Barta's bound for the XY model on a wheel of 6 with spokes to alternate sites

For 7 spins 1/2, H = Σ (SᵢˣSⱼˣ + SᵢʸSⱼʸ) over 9 bonds: 1–2, 1–6, 1–7, 2–3, 3–4, 3–7, 4–5, 5–6, 5–7. Bound the lowest energy E with total Sᶻ = 1/2, and the step from E to the lowest energy with Sᶻ = 3/2.

Bounds are rounded outwards (lower ones down, upper ones up) unless marked “about”. Errors and the step's range come from the printed bounds.

Rotating the sublattice {1,3,5} by π about z (Marshall) makes every exchange element −1/2, so E ≥ min Hψ/ψ for any ψ > 0 on the 35 configurations with 3 spins down. If a counts antiparallel bonds, ψ = 1 has Hψ/ψ = −0.5a. As a is at most 9 and averages 9×2×3×4/(7×6) = 36/7, −4.5 ≤ E ≤ −2.571.

Take ψ = tᵃ with t = 1.13. Exchanging an antiparallel bond's spins adds −½t^(the change in a) to the diagonal energy. The worst configuration at each a:
a | configurations | down spins of the worst | Hψ/ψ
9 | 1 | {1,3,5} | −½(6t⁻³ + 3t⁻⁴) ≥ −3.000
7 | 3 | {2,4,7} | −½(2t⁻¹ + 2t⁻² + 2t⁻³ + t⁻⁴) ≥ −2.668
6 | 10 | {1,4,7} | −½(2t + 2 + 2t⁻¹) ≥ −3.015
5 | 9 | {1,3,7} | −½(t⁴ + 2t + 2t⁻¹) ≥ −2.831
4 | 9 | {1,2,7} | −½(t³ + t² + t + 1) ≥ −2.425
3 | 3 | {2,3,4} | −½(t⁴ + 2t³) ≥ −2.259
So E ≥ −3.015. Raising t worsens the row a = 6, and lowering it a = 9. Numerically, those values of a hold 39% and 9.6% of the true state's weight.

For comparison, a star of d bonds with Sᶻ = m has its lowest level at −Δ/4 − ½√((d+1)²/4 + (Δ² − 1)m²) if |m| ≤ (d − 1)/2, where Δ = 0 is the zz coupling. Its polarized states, at Δd/4, lie higher. H is the sum of the stars of 3 bonds around {1,3,5}, with the minima −4/4, so E ≥ −3×1 = −3.

The eigenvector certifies −2.73688 ≤ E ≤ −2.73687. Barta's and Rayleigh's bounds, each optimized, with parameters counted after symmetry and errors relative to that upper end:
  tᵃ (1 parameter): −3.015 (10%) and −2.717 (0.73%)
  a factor per bond and site (4 parameters): −2.904 (6.1%) and −2.726 (0.40%)
  + pairs at distance 2 (5 parameters): −2.793 (2.1%) and −2.7347 (0.079%)
  + all pairs (5 parameters): −2.793 (2.1%) and −2.7347 (0.079%)
Rayleigh's best t is about 1.175, and at its unrounded value Barta's bound is about −3.03.

With 2 spins down, such functions give [−2.250262, −2.250261]. So by them alone the step lies between −2.250262 + 2.7347 = 0.484438 and −2.250261 + 2.793 = 0.542739. That sector's eigenvector certifies [−2.250262, −2.250261], and the two eigenvectors narrow the difference to [0.486608, 0.486619].